Free energy of the hard-core lattice gas on a three-dimensional net with coordination 3, 4 and 7

The infinite net has sites A, B and C in each cell (x,y,z). The bonds are A–B, A–B(−1,0,0), A–B(0,−1,0), B–C, B–C(−1,0,0), B–C(0,−1,0), B–C(0,0,−1) and their translates, where a bare letter means cell 0. Each site holds n = 0 or 1 particles. The Boltzmann weight has a factor (1 − nᵢnⱼ) for each bond and (1/3)^nᵢ for each site. Z sums these weights on a box of N sites with free boundaries. Bound p = lim (ln Z)/N, which is −βf per site.

Bounds are rounded outwards (lower ones down, upper ones up). Gaps and percentages come from the printed numbers.

Give the states 0, 1 independent probabilities (3/4, 1/4) on A and C; (1, 0) on B, which breaks no exclusion. By Gibbs–Bogoliubov, p is at least any state's entropy plus its mean log weight, here 0.3749 + (1/6) ln(1/3), so p ≥ 0.1917.

Order the sites by z, then y, then x, then letter, and write the weight as a product of one factor W per site, which depends on that site and on a few earlier ones, its shield. Summing over the last site turns its W into a number R(shield), and so on backwards, so each site multiplies Z by between min R and max R. Moving a positive factor from some sites in one W to their translates in another leaves p unchanged, and can make R more even. Each site is numbered 0, and its shield 1, 2, … is the first k of its list, but always includes those before the semicolon, with which it interacts.
A: B(−1,0,0), B(0,−1,0); C(−1,0,0), C(0,−1,0), C(0,0,−1), B(1,−1,0), C(0,1,−1), C(1,−1,0), C(1,0,−1), C(−1,1,−1), B(2,−1,0), C(1,1,−1)
B: A, C(−1,0,0), C(0,−1,0), C(0,0,−1); B(1,−1,0), C(0,1,−1), C(1,−1,0), C(1,0,−1), C(−1,1,−1), B(2,−1,0), C(1,1,−1), B(−1,0,0)
C: B; C(1,−1,0), C(0,1,−1), C(1,0,−1), B(2,−1,0), B(1,−1,0), C(−1,0,0), C(1,1,−1), C(2,−1,0), C(0,2,−1), C(−1,2,−1), C(0,−1,0)
States that break an exclusion within the shield cannot occur, and are left out.

With nothing moved, only the sites that interact with site 0 matter.
A: W = (1 − n₀n₁)(1 − n₀n₂) · (1/3)^n₀, so R(00) = 1 + 1/3 = 4/3, R(01) = R(10) = R(11) = 1.
B: W = (1 − n₀n₁)(1 − n₀n₂)(1 − n₀n₃)(1 − n₀n₄) · (1/3)^n₀, so R(0000) = 1 + 1/3 = 4/3, and otherwise R = 1.
C: W = (1 − n₀n₁) · (1/3)^n₀, so R(0) = 1 + 1/3 = 4/3, R(1) = 1.
Hence 1 × 1 × 1 ≤ e^(3p) ≤ 4/3 × 4/3 × 4/3, and 0.000 ≤ p ≤ 0.288.

At k = 1, move factors from 1 of A to 0 of B; 2 of A to 0 of B; 1 of B to 0 of A; 2 of B to 0 of C; 3 of B to 0 of C; 4 of B to 0 of C and 1 of C to 0 of B.
A: W = (1 − n₀n₁)(1 − n₀n₂) · (1/3)^n₀ · (8/7)^(n₁ + n₂) · (20/21)^n₀, so R(00) = 1 + 20/63 = 83/63, R(01) = R(10) = 8/7, R(11) = 64/49.
B: W = (1 − n₀n₁)(1 − n₀n₂)(1 − n₀n₃)(1 − n₀n₄) · (1/3)^n₀ · (7/8)^(2n₀) · (21/20)^(n₁ + n₂ + n₃ + n₄) · (7/9)^n₀, so R(0000) = 1 + 0.198 = 1.198, R(0001) = R(0010) = R(0100) = R(1000) = 1.050, R(0111) = R(1011) = R(1101) = R(1110) = 1.158, R(1111) = 1.216, and otherwise R = 1.103.
C: W = (1 − n₀n₁) · (1/3)^n₀ · (20/21)^(3n₀) · (9/7)^n₁, so R(0) = 1 + 0.288 = 1.288, R(1) = 1.286.
Hence, rounding outwards, 8/7 × 1.050 × 1.285 ≤ e^(3p) ≤ 83/63 × 1.216 × 1.288, and 0.144 ≤ p ≤ 0.242.

Next, arbitrary moved factors are optimized for each side separately, the lower one by a local search. The upper bound is then the Markov entropy decomposition, which replaces the entropy per site by that of a site given its shield. Gaps are relative to Δ ≈ 0.209, the midpoint of the best bounds.
k | shield states | p ≥ | p ≤ | gap/Δ | time
1 | 22 | 0.198 | 0.237 | 19% | 0.1 s
2 | 24 | 0.199 | 0.229 | 14% | 0.1 s
3 | 30 | 0.202 | 0.228 | 12% | 0.1 s
4 | 41 | 0.205 | 0.221 | 7.7% | 0.2 s
6 | 118 | 0.2074 | 0.2099 | 1.2% | 0.2 s
8 | 376 | 0.2080 | 0.2099 | 0.91% | 0.4 s
10 | 1,280 | 0.2085 | 0.2098 | 0.62% | 2 s
12 | 3,616 | 0.20863 | 0.20926 | 0.30% | 19 s

Adding C(0,−1,0) for A and C(1,0,−1) for C at k = 4 divides the gap by 1.6, while adding C(−1,0,0) for A and C(0,1,−1) for C at k = 3 removes 13% of it. The Bethe approximation, 0.20857, lies 0.029% of Δ below the best lower bound. At k = 8, the upper bound is 0.288 with nothing moved, 0.2370 with one-site factors, 0.2125 with pairs, 0.2104 with triples and 0.2099 with four-site factors, as with all factors.

The local distribution that attains the k = 12 upper bound has, uncertified, ⟨nᵢ⟩ = 0.156, against 0.167 in the product state. With the weight (1/3)^(nᵢ) changed to w^(nᵢ), the bounds on p are these.
w | product state ≥ | k = 8 ≥ | k = 8 ≤
1/8 | 0.078 | 0.09726 | 0.09757
1/5 | 0.121 | 0.14131 | 0.14213
1/4 | 0.148 | 0.1676 | 0.1689
1/3 | 0.191 | 0.2080 | 0.2099
2/5 | 0.224 | 0.2381 | 0.2404
1/2 | 0.270 | 0.2807 | 0.2833
2/3 | 0.340 | 0.3470 | 0.3493